A ladder of bounds on the lowest ¹A′, ³A′ and ³A″ levels of BeHeH⁵⁺ (equilateral triangle, R = 2 bohr)

Two electrons move in the continuum around fixed nuclei: Be, He and H form an equilateral triangle of side R, where R = 2. In atomic units Ĥ = h₁ + h₂ + 1/r₁₂, with h = −∇²/2 − 4/r_Be − 2/r_He − 1/r_H. Energies omit the nuclear repulsion, 2/2 + 4/2 + 8/2 = 7. The point group is Cs, with Be at (0.76, 0, 0), He at (−1.13, 0.65, 0) and H at (−0.76, −1.31, 0). In each of the sectors ¹A′ (totally symmetric), ³A′ and ³A″ (transforming like z), the levels are E₀ ≤ E₁ ≤ …, with each multiplet counted once. Enclose E₀.

Bounds are rounded outwards (lower ones and ρ down, upper ones up). Percentage gaps come from the printed numbers.

The simplest bound unites the centres. With the hydrogen-like g_A = −∇²/2 − 7/r_A, h = (4/7)g_Be + (2/7)g_He + (1/7)g_H, so dropping the repulsion and filling each g's shells gives at least −49 for singlets (1s²) and −30.625 for triplets (1s 2s). The states of h below −2.05 are counted by the eigenvalues above 1 of its Birman–Schwinger kernel. Expanding that in 1518 Sturmians, with a bound on the rest, shows that eigenvalue number 12 is at most 0.962, so there are only 11: 8×a′ + 3×a″. Gaussian orbitals |i⟩ approximate those, and 7×a′ + 2×a″ more, marked °, allow for correlation. Bounds on their residuals prove h ≥ Σ eᵢ|i⟩⟨i| − 2.05(1 − P), where P projects on all 20. These are the main ones used below, with their radius about the centre of charge, their mean inverse distance from each kind of centre (which shows where they sit) and their e:

orbital | √⟨r²⟩ | ⟨1/r_Be⟩ | ⟨1/r_He⟩ | ⟨1/r_H⟩ | e
1a′ | 0.861 | 4.00 | 0.50 | 0.50 | −9.508
2a′ | 1.31 | 0.66 | 1.74 | 0.58 | −4.674
3a′ | 1.38 | 0.87 | 0.71 | 0.91 | −3.698
1a″ | 1.39 | 1.01 | 0.52 | 0.50 | −3.441
4a′ | 1.4 | 1.00 | 0.97 | 0.46 | −3.308
5a′ | 1.8 | 1.05 | 0.39 | 0.40 | −3.131
2a″ | 1.9 | 0.60 | 0.67 | 0.48 | −2.423
3a″ | 2.1 | 0.53 | 0.46 | 0.53 | −2.126
4a″° | 1.6 | 1.03 | 0.60 | 0.48 | −1.652

¹A′ has 15·16/2 (a′⊗a′) + 5·6/2 (a″⊗a″) = 135 configurations. ³A′ has 15·14/2 (a′⊗a′) + 5·4/2 (a″⊗a″) = 115 configurations. ³A″ has 15·5 (a′⊗a″) = 75 configurations. Without repulsion a configuration has its bare energy, the sum of its e. A state with an electron outside P is only known to lie above −9.508 − 2.05 = −11.558, a ceiling on every bound from these orbitals. Bazley's projection restores part of the repulsion: by Cauchy–Schwarz, 1/r₁₂ is at least the operator that is (Q r₁₂ Q)⁻¹ on a set Q of configurations and 0 elsewhere, so that replacement lowers every level.

Alone in Q, a configuration is lifted by 1/⟨r₁₂⟩, which is less than its true ⟨1/r₁₂⟩, while the others stay at their bare energies. The lowest few are:

sector | configuration | bare | ⟨r₁₂⟩ | bare + 1/⟨r₁₂⟩ | ⟨1/r₁₂⟩
¹A′ | (1a′)² | −9.508 − 9.508 = −19.016 | 0.5477 | −17.19 | 2.50
¹A′ | 1a′ 2a′ | −9.508 − 4.674 = −14.182 | 1.813 | −13.63 | 0.663
¹A′ | 1a′ 3a′ | −9.508 − 3.698 = −13.206 | 1.504 | −12.54 | 0.885
¹A′ | 1a′ 4a′ | −9.508 − 3.308 = −12.816 | 1.428 | −12.12 | 1.02
³A′ | 1a′ 2a′ | −9.508 − 4.674 = −14.182 | 1.830 | −13.64 | 0.617
³A′ | 1a′ 3a′ | −9.508 − 3.698 = −13.206 | 1.549 | −12.56 | 0.782
³A′ | 1a′ 4a′ | −9.508 − 3.308 = −12.816 | 1.488 | −12.14 | 0.858
³A′ | 1a′ 5a′ | −9.508 − 3.131 = −12.639 | 1.401 | −11.93 | 0.855
³A″ | 1a′ 1a″ | −9.508 − 3.441 = −12.949 | 1.323 | −12.19 | 0.913
³A″ | 1a′ 2a″ | −9.508 − 2.423 = −11.931 | 2.124 | −11.46 | 0.574
³A″ | 1a′ 3a″ | −9.508 − 2.126 = −11.634 | 2.164 | −11.17 | 0.531
³A″ | 1a′ 4a″° | −9.508 − 1.652 = −11.160 | 1.518 | −10.50 | 0.898

With Q made of all configurations of the lowest orbitals (12 s in all), each sector's first two levels are bounded as follows:

orbitals | size of Q in ¹A′ | E₀ ≥ | E₁ ≥ | size of Q in ³A′ | E₀ ≥ | E₁ ≥ | size of Q in ³A″ | E₀ ≥ | E₁ ≥
1 | 1 | −17.191 | −14.182 | 0 | −14.182 | −13.206 | 0 | −12.949 | −11.931
2 | 3 | −17.183 | −13.625 | 1 | −13.636 | −13.206 | 0 | −12.949 | −11.931
3 | 6 | −17.174 | −13.623 | 3 | −13.634 | −12.816 | 0 | −12.949 | −11.931
4 | 7 | −17.172 | −13.622 | 3 | −13.634 | −12.816 | 3 | −12.193 | −11.931
6 | 16 | −17.130 | −13.602 | 10 | −13.616 | −12.551 | 5 | −12.189 | −11.931
11 | 42 | −17.118 | −13.593 | 31 | −13.609 | −12.536 | 24 | −12.177 | ceiling
15 | 76 | −17.091 | −13.585 | 61 | −13.602 | −12.517 | 44 | −12.152 | ceiling
20 | 135 | −16.905 | −13.575 | 115 | −13.596 | −12.503 | 75 | −12.128 | ceiling

For a normalized ψ of K symmetrized correlated Gaussians, λ = ⟨Ĥ⟩ is an upper bound and r = (Ĥ − λ)ψ is the residual. If λ < ρ ≤ E₁, then (Ĥ − E₀)(Ĥ − ρ) ≥ 0, which gives Temple's E₀ ≥ λ − ‖r‖²/(ρ − λ). Even with half its kinetic energy, h is certified to stay above −19.7. So with T the electrons' kinetic energy and any s > 0, Ĥ + c ≥ (T + s)/2 for c = 39.4 + s/2. Dividing the product by Ĥ + c discounts the residual's short wavelengths, and gives the weighted bound E₀ ≥ λ − μ(ρ + c)/(ρ − λ) for a certified μ ≥ 2⟨r|(T + s)⁻¹|r⟩. Both norms are rounded up far enough to cover the rounding of λ.

¹A′ has ρ = −13.575, s = 10 and c = 44.4:

K | λ | ‖r‖² | μ | Temple's bound | weighted bound | seconds
2 | −16.328 | 119 | 0.711 | −59.6 | −24.289 | 0.09
4 | −16.589 | 75.0 | 0.177 | −41.5 | −18.400 | 0.2
8 | −16.658 | 39.6 | 0.0241 | −29.6 | −16.899 | 0.3
16 | −16.6671 | 17.4 | 0.00296 | −22.30 | −16.6967 | 0.9
32 | −16.66837 | 7.24 | 0.000413 | −19.01 | −16.67249 | 2.0
64 | −16.668539 | 2.56 | 3.51×10⁻⁵ | −17.497 | −16.668889 | 4.6
128 | −16.6685517 | 1.26 | 3.70×10⁻⁶ | −17.076 | −16.6685886 | 12

In the last row ρ − λ = 3.0935517, so the weighted bound subtracts 3.70×10⁻⁶·30.825/3.0935517 ≤ 0.0000369.

³A′ has ρ = −12.503, s = 10 and c = 44.4:

K | λ | ‖r‖² | μ | Temple's bound | weighted bound | seconds
4 | −13.432 | 56.4 | 0.243 | −74.2 | −21.776 | 0.1
8 | −13.545 | 34.6 | 0.0639 | −46.8 | −15.502 | 0.3
16 | −13.577 | 16.9 | 0.0185 | −29.4 | −14.127 | 0.7
32 | −13.5871 | 10.4 | 0.00293 | −23.19 | −13.6734 | 1.3
64 | −13.5884 | 3.88 | 0.000371 | −17.17 | −13.5994 | 3.8
128 | −13.58855 | 2.15 | 4.83×10⁻⁵ | −15.57 | −13.58997 | 11
256 | −13.588574 | 0.932 | 7.84×10⁻⁶ | −14.448 | −13.588805 | 39

In the last row ρ − λ = 1.085574, so the weighted bound subtracts 7.84×10⁻⁶·31.897/1.085574 ≤ 0.000231.

³A″ has ρ = −11.558, s = 10 and c = 44.4:

K | λ | ‖r‖² | μ | Temple's bound | weighted bound | seconds
4 | −12.005 | 51.9 | 0.154 | −128.2 | −23.320 | 0.2
8 | −12.077 | 26.9 | 0.0368 | −64.0 | −14.406 | 0.5
16 | −12.099 | 18.3 | 0.00983 | −46.0 | −12.696 | 1.3
32 | −12.103 | 8.43 | 0.00178 | −27.6 | −12.211 | 2.8
64 | −12.1044 | 4.10 | 0.000335 | −19.61 | −12.1246 | 7.5
128 | −12.10454 | 1.50 | 8.80×10⁻⁵ | −14.85 | −12.10983 | 19
256 | −12.10457 | 1.49 | 3.30×10⁻⁵ | −14.84 | −12.10656 | 69

In the last row ρ − λ = 0.54657, so the weighted bound subtracts 3.30×10⁻⁵·32.842/0.54657 ≤ 0.00199.

Here are the lower bounds together. In brackets is each one's gap to the best upper bound, relative to the ionization energy (the ion's ground energy, from a separate trial function, less this level's upper bound: −9.504 + 16.668 = 7.164 for ¹A′, −9.504 + 13.588 = 4.084 for ³A′, −9.504 + 12.104 = 2.600 for ³A″).

method | ¹A′ | ³A′ | ³A″
united centres | −49 (451%) | −30.625 (417%) | −30.625 (712%)
bare | −19.016 (33%) | −14.182 (15%) | −12.949 (32%)
Bazley, one configuration | −17.191 (7.3%) | −13.636 (1.2%) | −12.193 (3.4%)
Bazley, 20 orbitals | −16.905 (3.3%) | −13.596 (0.18%) | −12.128 (0.90%)
Temple | −17.076 (5.7%) | −14.448 (21%) | −14.84 (105%)
weighted | −16.6685886 (0.00052%) | −13.588805 (0.0057%) | −12.10656 (0.077%)
E₀ ∈ | [−16.6685886, −16.6685517] | [−13.588805, −13.588574] | [−12.10656, −12.10457]

³A′ − ¹A′ is in [3.0797467, 3.0800146], and the first row whose bound on ³A′ proves that order is "bare". ³A″ − ¹A′ is in [4.5619917, 4.5640186], and the first row whose bound on ³A″ proves that order is "bare". Adding 7 for the centres puts ¹A′ above −9.669, at least 3.928 above separated ground-state Be²⁺ + He²⁺ + H⁺ (at most −(4 − 5/16)² ≤ −13.597, by a screened 1s² trial function). Adding 7 for the centres puts ³A′ above −6.589, at least 3.411 above separated ground-state Be³⁺ + He⁺ + H⁺ (−8 − 2 = −10). The lowest triplet is ³A′, as the same methods give ³A″ ≥ −12.10656. The last trial functions have these means, which are not bounds (Σ runs over the electrons, and equivalent centres are averaged):

state | kinetic energy | r₁₂ | 1/r₁₂ | Σ1/r_Be | Σ1/r_He | Σ1/r_H
¹A′ | 13.612 | 0.622 | 2.184 | 7.359 | 1.010 | 1.007
³A′ | 10.013 | 1.94 | 0.565 | 4.586 | 2.380 | 1.062
³A″ | 9.399 | 1.58 | 0.764 | 4.792 | 1.048 | 1.002